Moment hierarchy for the transverse-field Ising model on a modulated face-centred cubic lattice, J = (0.4, −1, 0.5), h = 0.8

Spins 1/2 with Pauli matrices X, Y, Z sit on an infinite face-centred cubic lattice with a periodic pattern of couplings. Its 3D cell has two sites (A1, A2), and A2(−1,0,0) is A2 shifted by (−1,0,0) cells. Each cell's twelve bonds form three symmetry classes:
class 1, J₁ = 0.4: A1–A2, A1–A2(−1,0,0), A1–A2(0,−1,0), A1–A2(−1,−1,0) (making sheets)
class 2, J₂ = −1: A1–A2(0,0,−1), A1–A2(−1,0,−1), A1–A2(0,−1,−1), A1–A2(−1,−1,−1) (making sheets)
class 3, J₃ = 0.5: A1–A1(1,0,0), A1–A1(0,1,0), A2–A2(1,0,0), A2–A2(0,1,0) (making sheets)
H = Σ J ZᵢZⱼ − h Σ Xᵢ counts each bond once, with h = 0.8. Bound the ground-state energy per site, e.

Bounds and proved ranges are rounded outwards (lower ends down, upper ends up). Gaps and percentages come from the printed numbers.

Let z₁, z₂, z₃ be the means of ⟨ZZ⟩ over each class and x that of ⟨X⟩ over the sites. Then e = 0.8 z₁ − 2z₂ + z₃ − 0.8 x. A site's X term anticommutes with its half of its bonds, of norm 3.8. Their squares add, so e ≥ −√(0.8² + 3.8²) ≥ −3.8833.

Any state bounds e from above. These repeat a unit along the given cell vectors, perhaps with commuting or disjoint gates on top, so that interval arithmetic can evaluate them on the infinite lattice.
optimized unit | repeated by | e ≤
four unentangled spins | (1,0,0) (0,1,0) (0,0,2) | −1.8888
four spins with 24 commuting gates exp(−iθSᶻSᶻ), one a bond, in local axes | (1,0,0) (0,1,0) (0,0,2) | −1.8894
two 10-site clusters | (2,−1,0) (1,2,0) (1,0,2) | −1.8892
one 8-site cluster joined by two 4-site gates | (1,1,0) (1,−1,0) (0,0,2) | −1.8894

The matrix ⟨P†Q⟩ over any list of operators is positive semidefinite in every state. A ground state averaged over symmetries keeps its energy, so entries can be equated under translations and 16 point operations, and many vanish or coincide by spin symmetries and time reversal. Optimizing over the remaining entries, or moments, is a semidefinite program, whose dual certificate is verified in interval arithmetic. The list is centred on A1, with 1 included, and reach is the sum of an operator's sites' distances from the centre, in bonds. For example, with A1, A2, A2(0,0,−1), A1(1,0,0) as sites 0 to 3, the matrix's real part includes
P \ Q | Z₀ | Z₁ | Z₂ | Z₃ | iY₀
Z₀ | 1 | z₁ | z₂ | z₃ | x
Z₁ | z₁ | 1 | ⟨Z₁Z₂⟩ | z₁ | 0
Z₂ | z₂ | ⟨Z₁Z₂⟩ | 1 | z₂ | 0
Z₃ | z₃ | z₁ | z₂ | 1 | 0
iY₀ | x | 0 | 0 | 0 | 1

rung | operators added (how many) | moments | e ≥ | relative gap to −1.8894 | uncertified z₁, z₂, z₃, x | seconds
1 | X, Y, Z to reach 1 (39); H's own bond strings to reach 1 (12) | 49 | −1.9066 | 0.91% | −0.93, 0.93, 0.92, 0.27 | <0.1
2 | X, Y, Z to reach 2 (165); H's own bond strings to reach 3 (120) | 549 | −1.8999 | 0.56% | −0.94, 0.94, 0.93, 0.25 | 0.5
3 | other Pauli strings on bonds to reach 1 (96) | 1144 | −1.8899 | 0.026% | −0.95, 0.95, 0.95, 0.23 | 1
4 | X, Y, Z to reach 3 (441); H's own bond strings to reach 4 (216); other Pauli strings on bonds to reach 2 (288) | 3820 | −1.8897 | 0.016% | −0.95, 0.95, 0.95, 0.23 | 29

Starting from rung 3's −1.8899, each group of operators is either dropped or extended by one shell, and the extensions' gains were used to choose rung 4:
operators | e ≥ if dropped | next reach (how many) | moments | e ≥ if extended
X, Y, Z | −1.8903 | 3 (441) | 2070 | −1.8899
H's own bond strings | −1.8906 | 4 (216) | 1650 | −1.8899
other Pauli strings on bonds | −1.8999 | 2 (288) | 2150 | −1.8897

Rung 4 raises the −3.8833 found by hand to −1.8897, with a separate certificate that isn't printed. So −1.8897 ≤ e ≤ −1.8894. Minimizing and maximizing a mean under rung 3 and e ≤ −1.8894 bounds it too.
symmetry-averaged mean | rung 4, uncertified | best trial state | proved range
z₁ | −0.949 | −0.949 | −0.956 to −0.939
z₂ | 0.949 | 0.950 | 0.940 to 0.956
z₃ | 0.948 | 0.949 | not run
x | 0.226 | 0.225 | 0.210 to 0.245
ZZ on A1–A1(0,0,1) (2 steps) | −0.949 | not run | −0.956 to −0.939
ZZ on A1–A1(1,1,0) (2 steps) | 0.949 | not run | 0.939 to 0.956
ZZ on A1–A2(0,0,1) (3 steps) | 0.948 | not run | 0.938 to 0.957
ZZ on A1–A2(1,1,0) (3 steps) | −0.948 | not run | not run

At other values of h, rung 3 and a state with commuting gates, its repeating unit and angles chosen afresh for each row, give these bounds, beside the rung's uncertified means:
h | e ≥ | e ≤ | relative gap | z₁ | z₂ | z₃ | x | ZZ on A1–A1(0,0,1)
0.2 | −1.8056 | −1.8055 | 0.0055% | −1.00 | 1.00 | 1.00 | 0.06 | −1.00
0.4 | −1.8223 | −1.8222 | 0.0055% | −0.99 | 0.99 | 0.99 | 0.11 | −0.99
0.6 | −1.8504 | −1.8501 | 0.016% | −0.97 | 0.97 | 0.97 | 0.17 | −0.97
1 | −1.9415 | −1.9403 | 0.062% | −0.92 | 0.92 | 0.91 | 0.29 | −0.92
1.2 | −2.0055 | −2.0030 | 0.12% | −0.87 | 0.88 | 0.87 | 0.35 | −0.87
1.6 | −2.1731 | −2.1650 | 0.37% | −0.76 | 0.77 | 0.74 | 0.49 | −0.76